Ground-state bootstrap of a circuit of five Josephson junctions on four islands

Superconducting islands 1, 2, 3 and 4 and the ground, 0, are joined by the junctions 1–0, 1–2 (area 2), 2–0, 2–4 and 3–4. A junction of the default area, 1, has capacitance C and Josephson energy 3, in units of e²/2C. A further capacitance C joins each of 1–0, 2–0, 3–0 and 4–0. H = 4nᵀc⁻¹n + V, where c is the capacitance matrix in units of C, nⱼ = −i ∂/∂φⱼ counts Cooper pairs, with no cut-off, and
  V = −3 cos φ₁ − 3 cos φ₂ − 6 cos(φ₁ − φ₂) − 3 cos(φ₂ − φ₄) − 3 cos(φ₃ − φ₄).
Bound the ground energy E₀ on both sides.

Bounds, including derived ones, are rounded outwards (lower ones down, upper ones up). Gaps and growth factors come from the printed numbers.

Here c = [4, −2, 0, 0; −2, 5, 0, −1; 0, 0, 2, −1; 0, −1, −1, 3], so the charging energy is (23n₁² + 20n₁n₂ + 4n₁n₃ + 8n₁n₄ + 20n₂² + 8n₂n₃ + 16n₂n₄ + 44n₃² + 32n₃n₄ + 32n₄²)/18. The ground state is invariant under (φ₁, φ₂, φ₃, φ₄) → (−φ₁, −φ₂, −φ₃, −φ₄). For an angle θ, write i[H, θ] = 2κm with [θ, m] = i, and V′ = i[m, V]. The stationarity of m sin tθ is the recursion 2κt⟨m cos tθ m⟩ = ⟨V′ sin tθ⟩ − ½κt³⟨cos tθ⟩. For instance, at t = 1:
  θ = φ₁: κ = 23/18, m = (23n₁ + 10n₂ + 2n₃ + 4n₄)/23, V′ = (69 sin φ₁ + 30 sin φ₂ + 78 sin(φ₁ − φ₂) + 18 sin(φ₂ − φ₄) − 6 sin(φ₃ − φ₄))/23
    ⟨m cos θ m⟩ = (1242 − 529⟨cos φ₁⟩ + 1404⟨cos φ₂⟩ − 1242⟨cos 2φ₁⟩ − 540⟨cos(φ₁ + φ₂)⟩ + 540⟨cos(φ₁ − φ₂)⟩ − 1404⟨cos(2φ₁ − φ₂)⟩ − 324⟨cos(φ₁ + φ₂ − φ₄)⟩ + 108⟨cos(φ₁ + φ₃ − φ₄)⟩ − 108⟨cos(φ₁ − φ₃ + φ₄)⟩ + 324⟨cos(φ₁ − φ₂ + φ₄)⟩)/2116
  θ = φ₁ − φ₂: κ = 23/18, m = (13n₁ − 10n₂ − 2n₃ − 4n₄)/23, V′ = (39 sin φ₁ − 30 sin φ₂ + 138 sin(φ₁ − φ₂) − 18 sin(φ₂ − φ₄) + 6 sin(φ₃ − φ₄))/23
    ⟨m cos θ m⟩ = (2484 + 540⟨cos φ₁⟩ + 702⟨cos φ₂⟩ + 324⟨cos(φ₁ − φ₄)⟩ − 529⟨cos(φ₁ − φ₂)⟩ − 702⟨cos(2φ₁ − φ₂)⟩ − 540⟨cos(φ₁ − 2φ₂)⟩ − 2484⟨cos(2φ₁ − 2φ₂)⟩ − 108⟨cos(φ₁ − φ₂ + φ₃ − φ₄)⟩ + 108⟨cos(φ₁ − φ₂ − φ₃ + φ₄)⟩ − 324⟨cos(φ₁ − 2φ₂ + φ₄)⟩)/2116

For a real periodic F, H is the local energy ε = (H exp F)/exp F plus a positive form in the operators ∂ⱼ − ∂ⱼF. Take
  F = 0.8 cos φ₁ + 0.8 cos φ₂ + 1.2 cos(φ₁ − φ₂) + 0.6 cos(φ₂ − φ₄) + 0.6 cos(φ₃ − φ₄)
  ∂₁F = −0.8 sin φ₁ − 1.2 sin(φ₁ − φ₂)
  ∂₂F = −0.8 sin φ₂ + 1.2 sin(φ₁ − φ₂) − 0.6 sin(φ₂ − φ₄)
  ∂₃F = −0.6 sin(φ₃ − φ₄)
  ∂₄F = 0.6 sin(φ₂ − φ₄) + 0.6 sin(φ₃ − φ₄)
  ε = (−559 − 565 cos φ₁ − 631 cos φ₂ − 72 cos φ₄ + 92 cos 2φ₁ + 80 cos(φ₁ + φ₂) − 54 cos(φ₁ − φ₄) − 1085 cos(φ₁ − φ₂) + 80 cos 2φ₂ − 405 cos(φ₂ − φ₄) − 54 cos(φ₂ − φ₃) − 345 cos(φ₃ − φ₄) + 156 cos(2φ₁ − φ₂) + 36 cos(φ₁ + φ₂ − φ₄) − 12 cos(φ₁ + φ₃ − φ₄) + 12 cos(φ₁ − φ₃ + φ₄) − 36 cos(φ₁ − φ₂ + φ₄) + 120 cos(φ₁ − 2φ₂) + 72 cos(2φ₂ − φ₄) − 24 cos(φ₂ + φ₃ − φ₄) + 24 cos(φ₂ − φ₃ + φ₄) + 207 cos(2φ₁ − 2φ₂) + 18 cos(φ₁ − φ₂ + φ₃ − φ₄) − 18 cos(φ₁ − φ₂ − φ₃ + φ₄) + 54 cos(φ₁ − 2φ₂ + φ₄) + 81 cos(2φ₂ − 2φ₄) + 54 cos(φ₂ + φ₃ − 2φ₄) + 99 cos(2φ₃ − 2φ₄))/225
A sum of squares proves ε ≥ −12.3, so E₀ ≥ −12.3.

At level L, an operator O combines products of up to L of V's exponentials, and of up to L − 1 with one nⱼ. Every state has ⟨O†O⟩ ≥ 0, and the ground state is stationary and has ⟨O†[H, O]⟩ ≥ 0 too. The least and greatest ⟨H⟩ that they allow bound E₀, by exactly checked semidefinite duals. The gap is from the lower bound to the best trial energy, relative to the zero-point energy, E₀ − min V ≈ 6.83.

L | operators | lower, from ⟨O†O⟩ alone | lower | upper | gap | seconds
1 | 15 | −11.85 | −11.70 | none | 0.077 | 0.2
2 | 99 | −11.230 | −11.188 | −9.52 | 0.0020 | 100

Trial states give E₀ ≤ −9.65 (a product state) and E₀ ≤ −11.174 (all |nⱼ| ≤ 6). With constraints left out at level 2:

restriction | lower | distance from the best trial energy grows by
no product of two exponentials | −11.255 | ×5.8
no new operator uses φ₂ | −11.192 | ×1.3
no new operator uses φ₃ − φ₄ | −11.35 | ×13

The constraints bound other means too. The last two columns are uncertified.

mean of | certified at level 2, with ⟨H⟩ ≤ the trial energy | an optimum of ⟨O†O⟩ ≥ 0 at level 1 | product state
cos φ₁ | [0.8221, 0.8262] | 0.83 | 0.86
cos(φ₁ − φ₂) | [0.8520, 0.8547] | 0.86 | 0.76

With a flux phase of π on junction 1–2 instead, level 2 and a trial state put E₀ in [−7.265, −7.247], higher by at least 3.90. The harmonic approximation min V + ½Σω, with min V ≈ −18 and ω ≈ 2.17, 3.70, 4.18, 4.52, gives −10.715, which is provably too high.